Limits on short-range order in an alloy on the Shastry–Sutherland lattice

The infinite Shastry–Sutherland lattice has sites (1,−2), (−2,−1), (2,1), (−1,2), repeated with periods (6,0) and (0,6), with metric R² = x² + y². A fraction θ of the sites hold solute atoms (n = 1), and the rest host atoms (n = 0). Each symmetry class of pairs has a mean P = ⟨nᵢnⱼ⟩ and a Warren–Cowley parameter α = (P − θ²)/(θ − θ²).

class | R² | example | pairs per site
1 | 8 | (4,−1) to (2,1) | 1/2
2 | 10 | (2,1) to (−1,2) | 2
3 | 20 | (−2,−1) to (2,1) | 1

Bound α₃ from both sides, over all arrangements with (θ, α₁, α₂) = (1/2, −1, 0), (1/2, −0.6, −0.2), (1/6, 0.4, 0.7), (2/5, 0.15, −0.4) or (2/5, 0, −0.5).

An inequality that holds in every state of a small cluster can be averaged over all the cluster's symmetry images. That makes it a linear constraint on the moments (θ, P₁, P₂, P₃) in any configuration, periodic or not. Below, a, b, c, … are the values on a cluster's sites, in order, and brackets give the classes of their pairs. Coexisting domains of periodic structures attain any weighted mean of their moments.

For (1/2, −1, 0), P = (1 + α)/4.
Trivially P₁ ≥ 0, so α₁ ≥ −1. Let I be solute atoms only where x ≡ 1 mod 3 (4-site cell), with moments (1/2, 0, 1/4, 0). Pure I attains it.
On the pair a (4,−1), b (2,1) [in class 1], L₁ = ⟨b(1−a)⟩ = θ − P₁ ≥ 0.
P₁ = θ − L₁ ≤ 1/2, so α₁ ≤ 1. Let II be the pure host, with moments (0, 0, 0, 0). Let III be the pure solute, with moments (1, 1, 1, 1). The mixture (1/2) II + (1/2) III attains it.

Now fix α₁ = −1, so that P₁ = 0.
On the triangle a (2,1), b (−1,2), c (1,4) [bc in class 1; ab, ac in 2], the integer N = a+b+c has ⟨N⟩ = 3θ and ⟨N²⟩ = 3θ + 2P₁ + 4P₂, so (N−1)(N−2) ≥ 0 gives L₂ = 1 − 3θ + P₁ + 2P₂ ≥ 0.
P₂ = (3θ + L₂ − 1 − P₁)/2 ≥ 1/4, so α₂ ≥ 0. Pure I attains it.
On the sites of L₂, (b+c−a)(b+c−a−1) ≥ 0 gives L₃ = θ + P₁ − 2P₂ ≥ 0.
P₂ = (θ + P₁ − L₃)/2 ≤ 1/4, so α₂ ≤ 0. Pure I attains it.

Now fix α₂ = 0, so that P₁ = 0 and P₂ = 1/4.
Trivially P₃ ≥ 0, so α₃ ≥ −1. Pure I attains it.
On (−2,−1), (2,1) [in class 3], L₄ = ⟨b(1−a)⟩ = θ − P₃ ≥ 0.
P₃ = θ − L₄ ≤ 1/2, so α₃ ≤ 1. Let IV be solute atoms only where 3x + y ≡ 1, 11 mod 12 (8-site cell), with moments (1/2, 0, 1/4, 1/2). Pure IV attains it. These bounds on α₃ span 100% of a lone pair's range, −1 to 1.

For (1/2, −0.6, −0.2), P = (1 + α)/4, so P₁ = 1/10 and P₂ = 1/5.
On (1,−2), (2,1), (−1,2) [ab, bc in 2; ac in 3], (a+b+c−1)(a+b+c−2) ≥ 0 gives L₅ = 1 − 3θ + 2P₂ + P₃ ≥ 0.
P₃ = 3θ + L₅ − 1 − 2P₂ ≥ 1/10, so α₃ ≥ −3/5. Let V be solute atoms only where x ≡ 0 mod 2 (4-site cell), with moments (1/2, 1/2, 0, 1/2). The mixture (4/5) I + (1/5) V attains it.
P₃ = θ − L₄ ≤ 1/2, so α₃ ≤ 1. The mixture (4/5) IV + (1/5) V attains it. These bounds on α₃ span 80% of a lone pair's range, −1 to 1.

For (1/6, 0.4, 0.7), P = (1 + 5α)/36, so P₁ = 1/12 and P₂ = 1/8.
On the sites of L₅, (a−b+c)(a−b+c−1) ≥ 0 gives L₆ = θ − 2P₂ + P₃ ≥ 0.
P₃ = 2P₂ + L₆ − θ ≥ 1/12, so α₃ ≥ 2/5. The mixture (3/4) II + (1/6) I + (1/12) III attains it.
P₃ = θ − L₄ ≤ 1/6, so α₃ ≤ 1. The mixture (3/4) II + (1/6) IV + (1/12) III attains it. These bounds on α₃ span 50% of a lone pair's range, −1/5 to 1. They rule out α₃ = 0.

For (2/5, 0.15, −0.4), P = (4 + 6α)/25, so P₁ = 49/250 and P₂ = 8/125.
On the square a (1,−2), b (−2,−1), c (2,1), d (−1,2) [ab, ac, bd, cd in 2; ad, bc in 3], N = a+b+c+d has ⟨N⟩ = 4θ and ⟨N²⟩ = 4θ + 8P₂ + 4P₃, so (N−1)(N−2) ≥ 0 gives L₇ = 1 − 4θ + 4P₂ + 2P₃ ≥ 0.
P₃ = (4θ + L₇ − 1 − 4P₂)/2 ≥ 43/250, so α₃ ≥ 1/20. Let VI be solute atoms only where y ≡ 1, 5 mod 9 (12-site cell), with moments (1/3, 0, 0, 1/6). Let VII be solute atoms only where x − y ≡ 1 mod 4 (8-site cell), with moments (1/2, 1/2, 1/4, 0). The mixture (3/5) VI + (1/125) I + (18/125) V + (31/125) VII attains it.
P₃ = θ − L₄ ≤ 2/5, so α₃ ≤ 1. Let VIII be solute atoms only where x + y ≡ 1, 11 mod 12 (8-site cell), with moments (1/4, 0, 0, 1/4). The mixture (6/125) II + (38/125) VIII + (32/125) IV + (49/125) V attains it. These bounds on α₃ span 57% of a lone pair's range, −2/3 to 1. They rule out α₃ = 0.

For (2/5, 0, −0.5), P = (4 + 6α)/25, so P₁ = 4/25 and P₂ = 1/25.
P₃ = (4θ + L₇ − 1 − 4P₂)/2 ≥ 11/50, so α₃ ≥ 1/4. The mixture (3/5) VI + (2/25) I + (6/25) V + (2/25) VII attains it.
On a (1,−2), b (−4,1), c (2,1), d (−1,2), e (1,4) [de in 1; ac, bd, cd, ce in 2; ad in 3; ab, be in a further class 5, with R² = 34; ae, bc in a further class 6, with R² = 36], N = b+c+2d+e−a has ⟨N⟩ = 4θ and ⟨N²⟩ = 8θ + 4P₁ + 8P₂ − 4P₃, so (N−1)(N−2) ≥ 0 gives L₈ = 1 − 2θ + 2P₁ + 4P₂ − 2P₃ ≥ 0.
P₃ = (1 − 2θ + 2P₁ + 4P₂ − L₈)/2 ≤ 17/50, so α₃ ≤ 3/4. The mixture (4/25) VIII + (9/25) VI + (4/25) IV + (8/25) V attains it. These bounds on α₃ span 30% of a lone pair's range, −2/3 to 1. They rule out α₃ = 0.

The searches whose results were kept took under 0.01 s, with candidate clusters and inequalities already listed.